Three spin-½ fermions in a lattice of four wells, in one dimension

Three spin-½ fermions (ħ = m = 1) move in the continuum between hard walls at x = ±4, in the potential v(x) = cos(πx). They have the Gaussian repulsion w(r) = 0.5 exp(−4r²). E is the lowest doublet, and E′ the lowest quartet.

Bounds, including those on one-particle levels and Onsager's cost, are rounded outwards (lower ones down, upper ones up). Gaps come from the printed numbers.

The lowest one-particle levels are:
orbital | free wavenumber | energy to first order in v | certified at least
1 | (1/8)π | 0.077 + 0 | −0.029
2 | (1/4)π | 0.308 + 0 | 0.178
3 | (3/8)π | 0.694 + 0 | 0.489
4 | (1/2)π | 1.234 − 0.500 | 0.709
Dropping w gives E ≥ −2 × 0.029 + 0.178 = 0.120.

Onsager: w is positive definite, so the three particles with countercharges 0.3, 0.3 and 0.3 at −2, 0 and 2 have energy ≥ 0, self-terms included. In place of their repulsion, v gains 0.3w(|x + 2|) + 0.3w(|x|) + 0.3w(|x − 2|), at a cost of ½(3 + 0.3² + 0.3² + 0.3²)w(0) + 0.18w(2) + 0.09w(4) ≤ 0.818. The new levels give E ≥ 2 × 0.021 + 0.222 − 0.818 = −0.554, worse than dropping w.

A preliminary trial state gives E ≤ 0.26. Bazley's inequality w ≥ P[P(w + c)⁻¹P]⁻¹P − c holds for any projection P and shift c > 0. If P keeps the orbital products with energy under the cutoff 0.26 + 3c, all others stay at or above 0.26, and a finite matrix gives the bound. Projected singly, the pairs in the orbitals (1,1,2), even or odd under exchange, would trade means for harmonic means:
pair | number | ⟨w⟩ | 1/⟨1/(w + 0.02)⟩ − 0.02
(1,1) even | 1 | 0.086 | 0.009
(1,2) odd | 1.5 | 0.0585 − 0.0563 ≈ 0.0022 | 0.0004
(1,2) even | 0.5 | 0.0585 + 0.0563 ≈ 0.1148 | 0.0139
First order is about 0.120 + 0.086 + 1.5 × 0.0022 + 0.5 × 0.1148 ≈ 0.267. The cutoff 0.32 keeps one doublet and gives 0.137. The best trial state's main configurations in the first eight orbitals have these uncertified weights.
orbitals | energy | in that matrix's lowest state | in the best trial state
(1,1,2) | −2 × 0.029 + 0.178 = 0.120 | 1.0000 | 0.9822
(1,2,3) | −0.029 + 0.178 + 0.489 = 0.638 | left out | 0.0054
(1,1,4) | −2 × 0.029 + 0.709 = 0.651 | left out | 0.0049
(1,3,4) | −0.029 + 0.489 + 0.709 = 1.169 | left out | 0.0026
(2,4,4) | 0.178 + 2 × 0.709 = 1.596 | left out | 0.0015
(2,2,4) | 2 × 0.178 + 0.709 = 1.065 | left out | 0.0014
(2,3,3) | 0.178 + 2 × 0.489 = 1.156 | left out | 0.0013
all others | – | under 0.0005 | 0.0007

Rayleigh–Ritz gives upper bounds, and gaps are relative to w's effect, 0.131.
c | cutoff | states | lower | upper | gap | time
0.02 | 0.32 | 1 | 0.13 | 0.27 | 107% | 30 ms
0.1 | 0.56 | 3 | 0.173 | 0.268 | 73% | 40 ms
0.3 | 1.16 | 12 | 0.214 | 0.260 | 35% | 40 ms
1 | 3.26 | 37 | 0.240 | 0.254 | 11% | 40 ms
2 | 6.26 | 103 | 0.2480 | 0.2520 | 3.1% | 50 ms
5 | 15.26 | 411 | 0.25081 | 0.25127 | 0.35% | 0.15 s
10 | 30.26 | 1207 | 0.251129 | 0.251160 | 0.024% | 1.1 s
At the fixed cutoff 15.26, c = 0.25 gives 0.24527, c = 2.5 gives 0.25039, c = 5 gives 0.25081 and c = 5.5 gives only the omitted states' 15.26 − 3 × 5.5 = −1.24. Altogether 0.251129 ≤ E ≤ 0.251160.

The same method encloses the other state.
state | bound without w | main orbitals and weight | lower | upper | minus E
lowest quartet | 0.638 | (1,2,3), over 99% | 0.6483105 | 0.6483195 | [0.3971505, 0.3971905]

Other repulsions give:
w | E | E′ − E
0.05 exp(−4r²) | [0.13536, 0.13537] | [0.50456, 0.50458]
0.125 exp(−4r²) | [0.15648, 0.15650] | [0.48485, 0.48489]
0.25 exp(−4r²) | [0.19003, 0.19008] | [0.45363, 0.45369]
0.75 exp(−4r²) | [0.30399, 0.30482] | [0.34796, 0.34882]